Counting the bound states of a well between two plateaus

A particle on the line has H = −d²/dx² + V with V = (1/2) tanh⁴x + 4 tanh³x + 12 tanh²x (ħ²/2m = 1). How many levels E₀ < E₁ < … lie below the continuum? Also enclose the highest of them.

Bounds are rounded outwards (lower ones down, upper ones up). Gaps and percentages come from the rounded numbers as printed.

Put t = tanh x ∈ (−1, 1), so that t′ = 1 − t² and V = t⁴/2 + 4t³ + 12t², which tends to 17/2 on the left and 33/2 on the right. The continuum starts at 17/2, which is also the min–max value of any level that doesn't exist.

The Rosen–Morse potential V₀ = 88t²/9 + 8t/9 has levels eₙ = 88/9 − (8/3 − n)² − (16/81)/(8/3 − n)² while 8/3 − n > 2/3, and a continuum from 80/9. Since
  V − V₀ + 7/18 = t⁴/2 + 4t³ + 20t²/9 − 8t/9 + 7/18 = (t + 1)[(529/504)(t − 14/23)² + t²(t/2 + 1235/504)] ≥ 0
min–max gives E₂ ≥ 80/9 − 7/18 = 17/2. So there are at most two levels.

Take φ = e^(−2x/3) sech²x and the orthogonal χ = (t + 1/3)φ. Matrix elements are taken as (g, Hh) = ∫(g′h′ + Vgh). Averaging over the normalized φ², (n + 4)⟨tⁿ⁺¹⟩ = n⟨tⁿ⁻¹⟩ − (4/3)⟨tⁿ⟩, so ⟨t⟩ = −1/3, ⟨t²⟩ = 13/45, ⟨t³⟩ = −71/405, ⟨t⁴⟩ = 191/1215, ⟨t⁵⟩ = −83/729 and ⟨t⁶⟩ = 2051/19683. Then
  (φ, Hφ) = ⟨t⁴/2 + 4t³ + 16t² + 8t/3 + 4/9⟩ = 191/2430 − 284/405 + 208/45 − 8/9 + 4/9 = 8639/2430
  (φ, Hχ) = ⟨t⁵/2 + 25t⁴/6 + 58t³/3 + 26t²/3 − 2t/3 − 14/27⟩ = −83/1458 + 955/1458 − 4118/1215 + 338/135 + 2/9 − 14/27 = −2128/3645
  (χ, Hχ) = ⟨t⁶/2 + 13t⁵/3 + 427t⁴/18 + 148t³/9 − 14t²/9 − 56t/27 + 49/81⟩ = 2051/39366 − 1079/2187 + 81557/21870 − 10508/3645 − 182/405 + 56/81 + 49/81 = 123212/98415
  ‖χ‖² = ⟨t² + 2t/3 + 1/9⟩ = 13/45 − 2/9 + 1/9 = 8/45
The Ritz values solve (E − 8639/2430)(E − 30803/4374) = 566048/295245, so E₀ ≤ 115883/21870 − √((19066/10935)² + 566048/295245) < 3.073 and E₁ ≤ 115883/21870 + √((19066/10935)² + 566048/295245) < 7.526. That is below 17/2, so the count is exactly two.

The Rosen–Morse potential V₀ = 391t²/36 + 17t/9 has levels eₙ = 391/36 − (17/6 − n)² − (289/324)/(17/6 − n)² while 17/6 − n > √34/6, and a continuum from 323/36. Since
  V − V₀ + 17/36 = t⁴/2 + 4t³ + 41t²/36 − 17t/9 + 17/36 = (t + 1)[(425/144)(t − 2/5)² + t²(t/2 + 79/144)] ≥ 0
min–max gives E₁ ≥ 15757/2178 − 17/36 = 3273/484.

So 6.762 ≤ E₁ ≤ 7.526, a gap of 76% of its binding energy (1.01). Numerically (uncertified) E₁ ≈ 7.4945. On the same scale the lower bound misses it by 73%, and the upper by 3.1%.